A vacancy with 12 nuclei, in a field

An electron spin 1/2 has H = 400 Sᶻ + Σ A S·I (model values, MHz) with 3 × ¹⁴N (I = 1, A = 50), 3 × ¹¹B (I = 3/2, A = 8) and 6 × ¹⁴N (I = 1, A = 6). Bound the lowest energy E at M = Sᶻ + Σ Iᶻ = −6, 0 and 7.

Bounds are rounded outwards (lower ones down, upper ones up), and the pieces' minima and the coefficients in Hψ/ψ are rounded down. Gains and percentages come from the printed bounds.

A star of bonds has no sign problem, so by Perron–Frobenius each group's total spin K is maximal in the lowest state, K = (3, 9/2, 6). Give each a piece A S·K + βSᶻ − μm, with m = Sᶻ + Kᶻ. These sum to H − μM if Σβ = 400 + 2μ, and then E ≥ μM + the sum of their minima. Their lower Breit–Rabi levels are −A/4 − μm − ½√(A²(K+½)² + 2Aβm + β²), or AK/2 ± β/2 − μm in the stretched states m = ±(K+½). With μ = 0, β = (307, 53, 40) gives E ≥ −237.013 − 46.162 − 39.451 = −322.626 at every M.

Barta's bound is E ≥ min Hψ/ψ for any ψ > 0, with the off-diagonal elements made negative. View a group as 2K qubits with n up, and take ψ = Π zⁿ. To the diagonal energy, flip-flops add −Σ|A|z(2K − n)/2 with the electron up, and −Σ|A|n/(2z) with it down.

M = −6. The basis state Sᶻ = −1/2, Kᶻ = (3, −5/2, −6) gives E ≤ −(400 + 50×3 − 8×5/2 − 6×6)/2 = −247. With μ = −5.2 the minima are:
  A = 50, β = 211.6, at m = 5/2: −12.5 + 13 − ½√(175² + 52900 + 211.6²) ≥ −178.595
  A = 8, β = 98, at m = −4: −2 − 20.8 − ½√(40² − 6272 + 98²) ≥ −57.915
  A = 6, β = 80, at m = −13/2 (stretched): 18 − 40 − 33.8 ≥ −55.800
So E ≥ −178.595 − 57.915 − 55.800 + 31.2 = −261.11. With z = (2.5, 1.1, 0.64), Hψ/ψ is at least:
  electron up, Σn = 7: −348.64 + 87.5n₁ + 8.4n₂ + 4.92n₃, least at (0, 0, 7): −314.2
  electron down, Σn = 8: −89 − 35n₁ − 7.637n₂ − 7.688n₃, least at (6, 0, 2): −314.376
So E ≥ −314.376 by Barta. Diagonalizing 77 states certifies [−256.084, −256.083], with ⟨Kᶻ⟩ ≈ (2.94, −2.67, −5.79).

M = 0. The basis state Sᶻ = −1/2, Kᶻ = (3, 7/2, −6) gives E ≤ −(400 + 50×3 + 8×7/2 − 6×6)/2 = −271. With μ = −3.6 the minima are:
  A = 50, β = 187, at m = 5/2: −12.5 + 9 − ½√(175² + 46750 + 187²) ≥ −171.089
  A = 8, β = 101, at m = 0: −2 − ½√(40² + 101²) ≥ −56.317
  A = 6, β = 104.8, at m = −7/2: −1.5 − 12.6 − ½√(39² − 4401.6 + 104.8²) ≥ −59.107
So E ≥ −171.089 − 56.317 − 59.107 = −286.513. With z = (2.6, 2.6, 1.2), Hψ/ψ is at least:
  electron up, Σn = 13: −437.8 + 90n₁ + 14.4n₂ + 6.6n₃, least at (0, 1, 12): −344.2
  electron down, Σn = 14: −89 − 34.616n₁ − 5.539n₂ − 5.5n₃, least at (6, 8, 0): −341.008
So E ≥ −344.2 by Barta. Diagonalizing 132 states certifies [−279.245, −279.244], with ⟨Kᶻ⟩ ≈ (2.95, 2.71, −5.18).

M = 7. The basis state Sᶻ = −1/2, Kᶻ = (3, 9/2, 0) gives E ≤ −(400 + 50×3 + 8×9/2)/2 = −293. With μ = −2.7 the minima are:
  A = 50, β = 221.6, at m = 5/2: −12.5 + 6.75 − ½√(175² + 55400 + 221.6²) ≥ −189.552
  A = 8, β = 66, at m = 3: −2 + 8.1 − ½√(40² + 3168 + 66²) ≥ −41.660
  A = 6, β = 107, at m = 1/2: −1.5 + 1.35 − ½√(39² + 642 + 107²) ≥ −58.486
So E ≥ −189.552 − 41.660 − 58.486 − 18.9 = −308.598. With z = (3.07, 10.7, 14.6), Hψ/ψ is at least:
  electron up, Σn = 20: −1282.3 + 101.75n₁ + 46.8n₂ + 46.8n₃, least at (0, 9, 11): −346.3
  electron down, Σn = 21: −89 − 33.144n₁ − 4.374n₂ − 3.206n₃, least at (6, 9, 6): −346.466
So E ≥ −346.466 by Barta. Diagonalizing 63 states certifies [−301.113, −301.112], with ⟨Kᶻ⟩ ≈ (2.96, 4.07, 0.46).

Each bound's distance from the upper end of E's enclosure, relative to that end's gain below the basis state. The last two bounds optimize a log ψ that is quadratic in the n's:
M | gain | pieces | Barta | quadratic, lower | quadratic, upper
−6 | 9.083 | 55% | 642% | −259.15 (34%) | −256.053 (0.33%)
0 | 8.244 | 88% | 788% | −282.81 (43%) | −279.179 (0.79%)
7 | 8.112 | 92% | 559% | −304.26 (39%) | −301.085 (0.33%)